The 4fφ level of FHe¹⁰⁺ at R = 1.5 bohr

An electron in ℝ³ has H = −½Δ − 9/r_A − 2/r_B in atomic units, with A and B fixed 1.5 apart. In ξ = (r_A+r_B)/1.5 and η = (r_B−r_A)/1.5, 4fφ has axial angular momentum m = 3, no node in ξ and no node in η. We enclose the 4fφ eigenvalue E.

Bounds are rounded outwards (lower ones down, upper ones up). Gaps and percentages come from the printed numbers, unless stated otherwise.

At R = 0 the level is the 4f state of charge 11, at −121/32. At large R, 4fφ becomes A's n = 4 parabolic state with n₁ = 0, n₂ = 0, at −81/32.

With E = −(8/9)p², 2r_Ar_B(H−E) splits into
X = −∂(ξ²−1)∂ + 9/(ξ²−1) + p²(ξ²−1) − 16.5ξ on ξ > 1 and Y = −∂(1−η²)∂ + 9/(1−η²) + p²(1−η²) − 10.5η on |η| < 1.
Let α be X's lowest eigenvalue, and β Y's lowest. Both grow with p, and they cancel at the p of 4fφ. So any p and λ with α ≥ λ ≥ −β prove E ≥ −(8/9)p², and the reverse inequalities prove the reverse.

For a lower bound take p = 1.98 and λ = −13.7, and put ν = 16.5/2p = 25/6 and x = 3.96(ξ−1). Expand in Laguerre functions, f = x^(3/2) e^(−x/2) Σ cₖLₖ⁽³⁾(x), whose squared norms go as the binomials C(k+3,3). X is the diagonal 7.92(k+2) − ν(ν−1) − 16.5, plus D†D with D = x d/dx + x/2 − 19/6, minus 17.82/(x+7.92). D†D is a sum of squares that link neighbouring k. The last term is −9/4 plus more squares, since f²x/(x+7.92) is the minimum of (f−d)² + xd²/7.92 over a second series d with coefficients dₖ. Dropping the squares that reach k ≥ 2 can only lower X + 13.7. It leaves a diagonal tail ≥ 13.4 and this form, exact in the proof and rounded here:
−2.404c₀² + 22.06c₁² + (1.667c₀ + 4c₁)² + 2.25(c₀ − d₀)² + 9(c₁ − d₁)² + 1.136(d₀ − d₁)².
Gaussian elimination, here and below on the exact form, gives the pivots 3.39 (d₀), 1.13 (c₀), 9.25 (d₁), 5.45 (c₁). Each negative one counts an eigenvalue under λ, and with no negative pivot, α ≥ −13.7.

On series Σ (2l+1)uₗPₗ⁽³⁾(η) of associated Legendre functions, Y − 13.7 has the form Σ C(l+3,6)[(2l+1)(l²+l−24.2)uₗ² + 10.5(l+4)(uₗ−uₗ₊₁)² + 3.9204(l+4)(l+5)(uₗ−uₗ₊₂)²/(2l+3)]. Dropping the squares that reach l ≥ 7 leaves a tail ≥ 31.8 and this symmetric 4×4 band matrix:
l | diagonal | to l+1 | to l+2 | pivot
3 | 12.49 | −73.5 | −24.39 | 12.5
4 | 576.5 | −588 | −179.6 | 144
5 | 5045 | −2646 | – | 1284
6 | 22263 | – | – | 12185
With no negative pivot, β ≥ 13.7 and E ≥ −(8/9)(1.98)² ≥ −3.485.

For an upper bound keep every square, but set the coefficients with k ≥ 2 or l ≥ 7 to zero, which can only raise α and β. At p = 1.96, λ = −13.8 and ν = 825/196, X + 13.8 gives
−2.778c₀² + 20.25c₁² + (1.709c₀ + 4c₁)² + 4(0.7092c₁)² + 2.25(c₀ − d₀)² + 9(c₁ − d₁)² + 1.148(d₀ − d₁)² + 5.740d₁²,
which is about −2.3 at (d₀, c₀, d₁, c₁) = (4, 6, 0, −1), so α < −13.8. Y − 13.8 gives Σ C(l+3,6)[(2l+1)(l²+l−24.3)uₗ² + 10.5(l+4)(uₗ−uₗ₊₁)² + 3.8416(l+4)(l+5)(uₗ−uₗ₊₂)²/(2l+3)], which is about −319 at (u₃, u₄, u₅, u₆) = (50, 8, 1, 0). So β < 13.8 and E < −3.414.

Keeping N Laguerre and L Legendre terms, and tuning p, gives these bounds on E. The spreads are the distances between the two bounds on α, and on β, at the true p.
N | L | α spread | β spread | lower | upper | gap/(−E) | time
0 | 0 | – | – | −7.20 | none | – | 8 ms
2 | 2 | 0.06 | 6 | −4.80 | −3.39 | 41% | 10 ms
2 | 4 | 0.06 | 0.06 | −3.455 | −3.436 | 0.55% | 10 ms
3 | 6 | 8×10⁻⁵ | 7×10⁻⁵ | −3.439225 | −3.439201 | 0.00070% | 10 ms
4 | 8 | 1×10⁻⁶ | 2×10⁻⁸ | −3.43920597 | −3.43920575 | 6.4×10⁻⁶% | 10 ms
The first row, with no squares, solves 8p + 8.25/p − 68.0625/p² = 17.25. With long cuts but one whole group of squares omitted, the bound is −5.14 without 10.5(1−η) (49% too low), −4.10 without p²(1−η²) (19% too low), −3.71 without D†D (7.9% too low) and −3.58 without the differences of the dₖ (4.1% too low).

Uncertified, the eigenfunctions of X and Y for 4fφ have ⟨ξ⟩ = 2.353, ⟨ξ²⟩ = 5.940, ⟨η⟩ = 0.291 and ⟨η²⟩ = 0.177. So ⟨1/r_A⟩ = (4/3)(2.353 + 0.291)/(5.940 − 0.177) = 0.612, ⟨1/r_B⟩ = (4/3)(2.353 − 0.291)/(5.940 − 0.177) = 0.477. Their unrounded values give ⟨−½Δ⟩ = 3.02 and, by the virial theorem, dE/dR = 0.28.

Stretching FHe¹⁰⁺ in 4fφ, cuts that reach a gap of 0.01% before rounding give:
R | p | N | L | E
0.8 | 1.1 | 3 | 4 | [−3.6433, −3.6429]
1.5 | 2.0 | 3 | 6 | [−3.4393, −3.4392]
2.5 | 3.2 | 3 | 7 | [−3.2042, −3.2041]
4 | 4.9 | 3 | 9 | [−2.9949, −2.9947]
6 | 7.2 | 3 | 10 | [−2.8531, −2.8527]
12 | 14 | 3 | 15 | [−2.6964, −2.6963]